The minimal polynomial of three Pauli strings on four qubits

Each site has a spin ½ with Pauli matrices X, Y, Z, and a string is a product of these. Without writing a matrix, find the lowest eigenvalue E₀ of
  (a) H = −2Z₄ − Z₁Y₄ + 2X₁Z₂Z₃
  (b) H = 4Z₄ − 3Z₁Y₄ + 3X₁Z₂Z₃
  (c) H = −Z₄ + 2Z₁Y₄ − 2X₁Z₂Z₃

(a) In H², only commuting pairs leave cross terms:
  2(−2Z₄)(2X₁Z₂Z₃) = −8X₁Z₂Z₃Z₄
Multiplying on,
  H² = 9 − 8X₁Z₂Z₃Z₄
  H³ = −34Z₄ − 9Z₁Y₄ + 34X₁Z₂Z₃ − 8Y₁Z₂Z₃X₄
  H⁴ = 145 − 144X₁Z₂Z₃Z₄

Try H⁴ = a + bH + cH² + dH³. Four of the coefficients require
  X₁Z₂Z₃Z₄: −8c = −144
  Y₁Z₂Z₃X₄: −8d = 0
  constant: a + 9c = 145
  Z₄: −2b − 34d = 0
The only solution is a = −17, b = 0, c = 18, d = 0, and it fits every string. No lower degree works, so the eigenvalues are exactly the roots of x⁴ − 18x² + 17 = (x − 1)(x + 1)(x² − 17). The lowest root is −√17 ≈ −4.1231.

Dividing out that root leaves q(x) = x³ − √17 x² − x + √17, with q(E₀) = −32√17, and the projector on the lowest level is
  q(H)/q(E₀) = (1/4)[1 + (4√17/17)Z₄ + (√17/17)Z₁Y₄ − (4√17/17)X₁Z₂Z₃ − X₁Z₂Z₃Z₄ + (√17/17)Y₁Z₂Z₃X₄].
Its trace is 16·(1/4) = 4, the number of ground states, and each coefficient in the bracket is that string's mean over them. As a check, ⟨H⟩ = −2·(4√17/17) − √17/17 + 2·(−4√17/17) = −√17.

(b) The cross terms are
  2(4Z₄)(3X₁Z₂Z₃) = 24X₁Z₂Z₃Z₄
Multiplying on,
  H² = 34 + 24X₁Z₂Z₃Z₄
  H³ = 208Z₄ − 102Z₁Y₄ + 198X₁Z₂Z₃ + 72Y₁Z₂Z₃X₄
  H⁴ = 1732 + 1632X₁Z₂Z₃Z₄

Try H⁴ = a + bH + cH² + dH³. Four of the coefficients require
  X₁Z₂Z₃Z₄: 24c = 1632
  Y₁Z₂Z₃X₄: 72d = 0
  constant: a + 34c = 1732
  Z₄: 4b + 208d = 0
The only solution is a = −580, b = 0, c = 68, d = 0, which fits every string and gives x⁴ − 68x² + 580 = (x² − 58)(x² − 10). The factor x² − 58 first vanishes at −√58 ≈ −7.62 and x² − 10 first vanishes at −√10 ≈ −3.16. The lowest root is −√58 ≈ −7.6158.

Now q(x) = x³ − √58 x² − 10x + 10√58, with q(E₀) = −96√58, and
  q(H)/q(E₀) = (1/4)[1 − (7√58/58)Z₄ + (3√58/58)Z₁Y₄ − (7√58/58)X₁Z₂Z₃ + X₁Z₂Z₃Z₄ − (3√58/58)Y₁Z₂Z₃X₄].
Its trace is 16·(1/4) = 4. As a check, ⟨H⟩ = 4·(−7√58/58) − 3·(3√58/58) + 3·(−7√58/58) = −√58.

(c) The cross terms are
  2(−Z₄)(−2X₁Z₂Z₃) = 4X₁Z₂Z₃Z₄
Multiplying on,
  H² = 9 + 4X₁Z₂Z₃Z₄
  H³ = −17Z₄ + 18Z₁Y₄ − 22X₁Z₂Z₃ − 8Y₁Z₂Z₃X₄
  H⁴ = 97 + 72X₁Z₂Z₃Z₄

Try H⁴ = a + bH + cH² + dH³. Four of the coefficients require
  X₁Z₂Z₃Z₄: 4c = 72
  Y₁Z₂Z₃X₄: −8d = 0
  constant: a + 9c = 97
  Z₄: −b − 17d = 0
The only solution is a = −65, b = 0, c = 18, d = 0, which fits every string and gives x⁴ − 18x² + 65 = (x² − 13)(x² − 5). The factor x² − 13 first vanishes at −√13 ≈ −3.61 and x² − 5 first vanishes at −√5 ≈ −2.24. The lowest root is −√13 ≈ −3.6056.

Now q(x) = x³ − √13 x² − 5x + 5√13, with q(E₀) = −16√13, and
  q(H)/q(E₀) = (1/4)[1 + (3√13/13)Z₄ − (2√13/13)Z₁Y₄ + (3√13/13)X₁Z₂Z₃ + X₁Z₂Z₃Z₄ + (2√13/13)Y₁Z₂Z₃X₄].
Its trace is 16·(1/4) = 4. As a check, ⟨H⟩ = −3√13/13 + 2·(−2√13/13) − 2·(3√13/13) = −√13.